Ground-state phase diagram of the lattice gas on the bcc lattice

The infinite bcc lattice consists of the integer points (x, y, z) with all three coordinates even or all odd, with metric R² = x² + y² + z². Each site has an occupation n = 0 or 1, and H = Σ V nᵢnⱼ + Σ W nᵢnⱼnₖ − Σ μ nᵢ, counting each pair once, with couplings labelled by symmetry class. W acts on every image of the straight row (0,0,0), (1,1,1), (2,2,2) (4 per site).

class | R² | example | pairs per site
1 | 3 | (0,0,0) to (1,1,1) | 4

Bound the ground-state energy per site, E₀, for all real V₁, W and μ.

With spatial averages θ = ⟨n⟩, P = ⟨nᵢnⱼ⟩ and T = ⟨nᵢnⱼnₖ⟩, the energy per site is E = −μθ + 4V₁P₁ + 4WT. An inequality that holds in every state of a small cluster can be averaged over all the cluster's symmetry images. That makes it a linear constraint on these moments in any configuration, periodic or not. Below, a, b, c, … are the values on a cluster's sites, in order, and brackets give the classes of their pairs.

On the pair a (0,0,0), b (1,1,1) [in class 1], L₁ = ⟨(1−a)(1−b)⟩ = 1 − 2θ + P₁ ≥ 0.
On the straight row a (0,0,0), b (1,1,1), c (2,2,2) [ab, bc in class 1; abc in T], ⟨ab(1−c) + bc(1−a)⟩ = 2P₁ − 2T, so L₂ = P₁ − T ≥ 0.
On the sites of L₂, L₃ = ⟨b(1−a)(1−c)⟩ = θ − 2P₁ + T ≥ 0.

These, with the obvious T ≥ 0, enclose a polytope with 4 vertices. As E is linear, its least value at a vertex bounds E₀ from below.

vertex | k with Lₖ = 0 | θ | P₁ | T | E
I | 1, 2, 3 | 1 | 1 | 1 | 4V₁ + 4W − μ
II | 2, 3 | 0 | 0 | 0 | 0
III | 1, 2 | 1/2 | 0 | 0 | −μ/2
IV | 1, 3 | 2/3 | 1/3 | 0 | (4V₁ − 2μ)/3

Periodic structures realize these:
I: the full lattice.
II: the empty lattice.
III: particles only where x ≡ 0 mod 2 (2-site cell, B2 order).
IV: vacancies only where z ≡ 0 mod 3 (3-site cell, C11b order).

As all 4 are realized, the bound is always exact. A realized vertex is a ground state wherever no adjacent vertex (in brackets) is lower:
I: μ ≥ 4V₁ + 4W (II), μ ≥ 8V₁ + 8W (III), μ ≥ 8V₁ + 12W (IV).
II: 4V₁ + 4W ≥ μ (I), μ ≤ 0 (III), 2V₁ ≥ μ (IV).
III: 8V₁ + 8W ≥ μ (I), μ ≥ 0 (II), 8V₁ ≥ μ (IV).
IV: 8V₁ + 12W ≥ μ (I), μ ≥ 2V₁ (II), μ ≥ 8V₁ (III).

The last table starts from the box in which each moment has its own range, and admits the Lₖ by cluster size. It counts the region's vertices and those that a structure realizes. The searches whose results were kept took under 0.01 s, with candidate clusters and inequalities already listed.

inequalities | vertices | realized | relative volume
none | 8 | 2 | 36.0
up to 2 sites | 8 | 3 | 27.0
up to 3 sites | 4 | 4 | 1.00